Seven quantum particles joined as a network of 8 bonds: bounds from springs

Seven distinguishable particles of mass 1 move in the one-dimensional continuum at zero total momentum. They are bonded along 14, 15, 24, 25, 26, 27, 35, 45, and H = Σpᵢ²/2mᵢ + Σ_bonds v(r), with ħ = 1. Bound the ground-state energy E for v = √r and v = r³.

Bounds are rounded outwards (lower ones down, upper ones up), and the constants in their formulas in the safe direction. Percentages come from the printed numbers.

If the kinetic energy is at least Σap², with each p conjugate to its bond, then E is at least the sum of the lowest levels e(a) of ap² + v. The naive split divides each particle's 1/2m equally among its bonds. Any springs kr²/2 on the bonds give a split that wastes nothing: if their ground state has ⟨r²⟩ = (1/2)D on a bond, then a = kD²/2 and p = Σₗ⟨rₗ·r⟩pₗ/⟨r²⟩ (optimized Hall–Post). In the tables D, a and e are rounded down in turn, and sums count each bond of a row. For k = 1 the normal modes' z = ω² solve (z − 1)(z⁵ − 15z⁴ + 81z³ − 189z² + 180z − 56) = 0, and are 0.6150, 1, 1.151, 3.112, 4.623, 5.499, so Σω = ΣD ≈ 9.116.
bonds | naive a | D | a
14 | 1/4 + 1/6 = 5/12 | 1.100884 | 0.605972
15 | 1/4 + 1/8 = 3/8 | 1.077751 | 0.580773
24 | 1/8 + 1/6 = 7/24 | 1.039955 | 0.540753
25 | 1/8 + 1/8 = 1/4 | 1.009969 | 0.510018
26, 27 | 1/8 + 1/2 = 5/8 | 1.303818 | 0.849970
35 | 1/2 + 1/8 = 5/8 | 1.304559 | 0.850937
45 | 1/6 + 1/8 = 7/24 | 0.975490 | 0.475790

For v = √r, scaling gives e(a) ≥ 1.05961 a^(1/5). The best springs obey k ∝ 1/D^(3/4), solved by iteration (0.06 s) and rounded.
bond | naive e | e at k = 1 | tuned k | D | a | e
14 | 0.8894 | 0.95859 | 0.9 | 1.15004 | 0.59516 | 0.95515
15 | 0.8708 | 0.95048 | 0.91 | 1.12668 | 0.57758 | 0.94944
24 | 0.8281 | 0.93701 | 0.95 | 1.07207 | 0.54593 | 0.93880
25 | 0.8030 | 0.92611 | 0.97 | 1.04187 | 0.52646 | 0.93200
26 (×2) | 0.9645 | 1.02571 | 0.73 | 1.51491 | 0.83765 | 1.02272
35 | 0.9645 | 1.02594 | 0.73 | 1.51172 | 0.83413 | 1.02186
45 | 0.8281 | 0.91333 | 1 | 0.99652 | 0.49652 | 0.92115
Summing over bonds gives E ≥ 7.1129 (naive), 7.76288 (k = 1) and 7.76384 (tuned k). Parabolas α + 0.761 kr²/2 that touch v lie above it, so envelope theory gives Σα + (1/2)Σω ≤ 5.4945 + 4.2007 × √0.761, and E ≤ 9.1590. A Gaussian with variances sD has ⟨H⟩ ≤ 1.0502/s + 6.9232 s^(1/4), so E ≤ 7.8311 at s = 0.671. Write it as exp(−ρ²/4s). Any function of this hyperradius ρ sees at most −0.70014∇² + 4.5674 √ρ in 6 dimensions, the operator that reproduces those terms, so E ≤ 7.8114.
Thus 7.76384 ≤ E ≤ 7.8114. Relative to the best upper bound, the three splits fall short by 8.9%, 0.62% and 0.61%, and the envelope misses by 17%. Tuning the springs closes 2% of the gap left at k = 1.

For v = r³, scaling gives e(a) ≥ 1.02294 a^(3/5). The best springs obey k ∝ √D, solved by iteration (0.06 s) and rounded.
bond | naive e | e at k = 1 | tuned k | D | a | e
14 | 0.6049 | 0.757393 | 0.93 | 1.145293 | 0.609938 | 0.760364
15 | 0.5678 | 0.738335 | 0.93 | 1.120048 | 0.583345 | 0.740296
24 | 0.4884 | 0.707374 | 0.91 | 1.088521 | 0.539119 | 0.706091
25 | 0.4452 | 0.682969 | 0.9 | 1.057341 | 0.503086 | 0.677384
26 (×2) | 0.7715 | 0.927881 | 1 | 1.307104 | 0.854260 | 0.930688
35 | 0.7715 | 0.928514 | 1 | 1.309125 | 0.856904 | 0.932415
45 | 0.4884 | 0.655087 | 0.89 | 1.024446 | 0.467022 | 0.647817
Summing over bonds gives E ≥ 4.9092 (naive), 6.325434 (k = 1) and 6.325743 (tuned k). Parabolas α + 2.03 kr²/2 that touch v lie below it, so envelope theory gives Σα + (1/2)Σω ≥ −1.0529 + 4.4420 × √2.03, and E ≥ 5.2759. A Gaussian with variances sD has ⟨H⟩ ≤ 1.11051/s + 16.2091 s^(3/2), so E ≤ 6.3607 at s = 0.291. Functions of its hyperradius see at most −0.740340∇² + 0.985371 ρ³ in 6 dimensions, so E ≤ 6.3475.
Thus 6.325743 ≤ E ≤ 6.3475. Relative to the best upper bound, the three splits fall short by 23%, 0.35% and 0.34%, and the envelope misses by 17%. Tuning the springs closes 1% of the gap left at k = 1.